How much charge puts NeN¹⁶⁺'s 1sσ level at −112.5?

An electron in ℝ³ has H = −½Δ − λ(10/r_A + 7/r_B) in atomic units, with A and B fixed 0.1 apart. 1sσ is the lowest level with axial angular momentum 0. We enclose the coupling λ at which its energy is −112.5.

Bounds are rounded outwards (lower ones down, upper ones up), and the denominator ⟨P·WP⟩ is rounded down. Gaps come from the printed bounds.

Put ξ = (r_A+r_B)/0.1, η = (r_B−r_A)/0.1 and ψ = e^(−0.75ξ)P(ξ,η). Times 2r_Ar_B, the equation becomes LP = λWP, with W = 1.7ξ + 0.3η ≥ 1.4 and
LP = −(ξ²−1)(P_ξξ − 1.5P_ξ) − 2ξ(P_ξ − 0.75P) − (1−η²)(P_ηη − 0.5625P) + 2ηP_η.
L is symmetric for the weight e^(−1.5ξ), under which ξ and η are independent, with ⟨ξ⟩ = 5/3, ⟨ξ²⟩ = 29/9, ⟨ξ³⟩ = 67/9, ⟨ξ⁴⟩ = 563/27, ⟨η²⟩ = 1/3, ⟨η⁴⟩ = 1/5, ⟨η⁶⟩ = 1/7 and ⟨η⁸⟩ = 1/9.

λ is the lowest eigenvalue of this problem, and Temple's bound needs a floor ρ under the second. The values of 1/λ are the eigenvalues of the attraction relative to −½Δ + 112.5. For one charge Z they are (1/15)Z times 1 (once), 1/2, 1/3, …, from hydrogen's levels at m = 0. By Weyl's inequality, the sum's second is at most A's second plus B's first. So 1/λ₂ ≤ (2/3)(1/2) + (7/15)(1), and ρ = 5/4 will do. Adding the two top ones already gives λ ≥ 15/17.

L acts as
L(1) = 0.5625 + 1.5ξ − 0.5625η²,
L(η²) = −2 + 6.5625η² + 1.5ξη² − 0.5625η⁴,
L(η) = 2.5625η + 1.5ξη − 0.5625η³,
L(ξ) = −1.5 − 1.4375ξ + 3ξ² − 0.5625ξη²,
so P = 18 + ξ + 3η + 2η² has LP = 4.625 + 25.5625ξ + 7.6875η + 3ξ² + 4.5ξη + 3η² + 2.4375ξη² − 1.6875η³ − 1.125η⁴ and WP = 30.6ξ + 5.4η + 1.7ξ² + 5.4ξη + 0.9η² + 3.4ξη² + 0.6η³.
Then ⟨P·LP⟩/⟨P·WP⟩ ≈ 1233.379/1226.445, the mean, is between 1.00565 and 1.00566, so λ ≤ 1.00566. The residual f = LP − 1.01WP is
4.625 − 5.3435ξ + 2.2335η + 1.283ξ² − 0.954ξη + 2.091η² − 0.9965ξη² − 2.2935η³ − 1.125η⁴.
Averaged over η, f² is about 26.465 − 58.603ξ + 45.684ξ² − 14.564ξ³ + 1.6461ξ⁴, and its exact coefficients give ⟨f²⟩ ≤ 1.91. The variance is at most ⟨f²/W⟩/⟨P·WP⟩, and W ≥ 1.4 puts that under 1.91/(1.4×1226.445) ≤ 0.00112. Temple's bound, mean − variance/(ρ − mean), is λ ≥ 1.00565 − 0.00112/(5/4 − 1.00566) ≥ 1.0010.

Goerisch's device recovers what W ≥ 1.4 wastes: for any polynomial w, ⟨f²/W⟩ ≤ 2⟨fw⟩ − ⟨Ww²⟩ + ⟨(f−Ww)²⟩/1.4. From 1.37 at w = 0, the best w of degrees (0,1) in ξ and η gives 1.21 (λ ≥ 1.00161), (1,2) gives 0.679 (λ ≥ 1.00338), (1,4) gives 0.642 (λ ≥ 1.00350), (2,6) gives 0.450 (λ ≥ 1.00414) and (4,8) gives 0.387 (λ ≥ 1.00435).

At w = 0, dropping any term but the 18 from 18 + ξ + 3η + 2η² leaves [0.970, 1.008] without 2η², [0.974, 1.012] without 3η and [0.984, 1.007] without ξ.

Lehmann's method maximizes Temple's bound over all P of given degrees in ξ and η, still with ρ = 5/4. The small w has the same degrees as P, and the large w, which the gap refers to, one more in ξ and two more in η. Each row raises whichever degree turns out to help more.
degrees | λ ≥ (small w) | λ ≥ (large w) | λ ≤ | gap/λ | time
(0,0) | 0.935 | 0.968 | 1.015 | 4.7% | 2 ms
(1,0) | 0.951 | 0.980 | 1.014 | 3.4% | 3 ms
(1,1) | 0.974 | 0.988 | 1.008 | 2.0% | 6 ms
(1,2) | 1.0035 | 1.0043 | 1.0056 | 0.13% | 10 ms
(2,2) | 1.00484 | 1.00511 | 1.00548 | 0.037% | 20 ms
(2,3) | 1.00516 | 1.00528 | 1.00547 | 0.019% | 40 ms
(3,3) | 1.005378 | 1.005410 | 1.005460 | 0.0050% | 60 ms
(4,3) | 1.005422 | 1.005437 | 1.005459 | 0.0022% | 0.1 s
(4,4) | 1.0054429 | 1.0054484 | 1.0054581 | 0.00096% | 0.2 s

By scaling, charges 10 and 7 at the distance 0.1λ have the energy (−112.5)/λ². By the virial theorem, distance times energy falls as they part, so NeN¹⁶⁺ at 0.1 has 1sσ above (−112.5)/1.005448 ≥ −111.9.